How strongly is ⁸⁸Sr²⁺–⁸⁴Kr bound?

Let ρ = r/(3 Å) > 0 be the scaled separation in ⁸⁸Sr²⁺–⁸⁴Kr, and u = 1/ρ. At rotational quantum number J, in cm⁻¹,

H = −B d²/dρ² + BJ(J + 1)u² + V, B = 0.04363, V = −7300u⁴ + 7060u⁶ − 62620u⁸ + 109250u¹⁰ − 66540u¹² + 14080u¹⁴.

B belongs to the reduced mass 42.93 daltons. V was fitted to counterpoise-corrected CCSD(T) energies in a diffuse triple-zeta basis from 2.4 to 7.3 Å (rms error 0.4% of the depth), so its coefficients are not the true long-range constants. The rounded numbers define H, whose continuum starts at 0.

Bound the lowest energy E at J = 0, and find the highest J at which H has a negative eigenvalue. All claims are about this model, not about experiment.

Bounds, including the tabulated min U and any figure marked "at least" or "at most", are rounded outwards (lower ones down, upper ones up). The percentages below come from the printed numbers.

V is lowest at u = 0.9848 (r = 3.046 Å), so E ≥ −6095.01. The harmonic quantum there is 131.4. For any W(u), H = B(−d/dρ + W)(d/dρ + W) + U at J = 0, with U = V − 0.04363(W² + u² dW/du), so E ≥ min U. The wall 14080u¹⁴ keeps U bounded below only if W has degree at most 7, with a top coefficient of at most 569 in size. With a constant and one power, the bounds and their slack (the distance to the best upper bound below, −6029.5131) are:

W | min U | slack/zero-point energy (65.5)
370 − 380u | −6080 | 77%
372 − 385u² | −6063 | 51%
372 − 390u³ | −6048 | 28%
318 − 339u⁴ | −6041 | 18%
218 − 236u⁵ | −6049 | 30%
152 − 167u⁶ | −6056 | 40%
107 − 119u⁷ | −6064 | 53%

The best of these has U ≈ −4412.04 + 2106.80u⁴ + 59.16u⁵ + 7060.00u⁶ − 67634.00u⁸ + 109250.00u¹⁰ − 66540.00u¹² + 14080.00u¹⁴, with minima −4412.0 at u = 0, −6040.5 at u = 0.98 and −5985.7 at u = 1.26. Each row below adds the power for which the search found the highest bound (the time is for its last solution alone):

added | W | min U | slack | time
u⁷ | 371.922 − 431.7u⁴ + 36.2u⁷ | −6035.2 | 8.7% | 200 ms
u³ | 333.03243 + 753.0518u³ − 1309.0721u⁴ + 197.1128u⁷ | −6029.5194 | 0.0096% | 300 ms

From above, ρ^1548 exp(−1522ρ) has ⟨uⁿ⟩ = 3044ⁿ(3096 − n)!/3096!. Its kinetic energy is 32.6553 and ⟨V⟩ = −6835.0173 + 6408.7343 − 55181.5043 + 93578.7614 − 55472.3864 + 11439.2647, so E ≤ −6029.492. With the same exponential, Ritz's method gives −6029.5130 with ρ^1547 to ρ^1550 and −6029.5131 with ρ^1545 to ρ^1554. The dissociation energy of ⁸⁸Sr²⁺–⁸⁴Kr thus lies in [6029.5131, 6029.5194] cm⁻¹, at least 98.9% of the well's depth. The harmonic level, min V plus half the quantum or −6029.31, is too high by at least 0.20.

Rotation unbinds the pair once 0.04363J(J + 1) + U/u² ≥ 0 everywhere. With W = 0, V/u² ≥ −6760.244, which rules out J ≥ 394. With W = −362.9945u + 4028.987u² − 9284.4358u³ + 11566.7617u⁴ − 8886.30971u⁵ + 2881.60158u⁶ − 70.61619u⁷,

U/u² ≈ −5733.0698 + 127266.1912u − 1008402.6188u² + 3628480.9655u³ − 8099932.6001u⁴ + 12585600.8503u⁵ − 14114506.3121u⁶ + 11328475.6946u⁷ − 6301714.3120u⁸ + 2305723.7498u⁹ − 483584.4377u¹⁰ + 17756.3389u¹¹ + 13862.4326u¹² ≥ −6708.8061,

and 0.04363·392·393 = 6721.46328 rules out J ≥ 392. At J = 391, 60 powers of ρ give an energy of at most −17.7. So the last bound rotational level of ⁸⁸Sr²⁺–⁸⁴Kr has J = 391.

Gaps and ratios use the printed bounds unless stated. Intermediate decimals and uncertified values are each rounded from full precision, but the harmonic level uses the printed min V and quantum. The final lower bound is that of the W with 4 adjustable terms.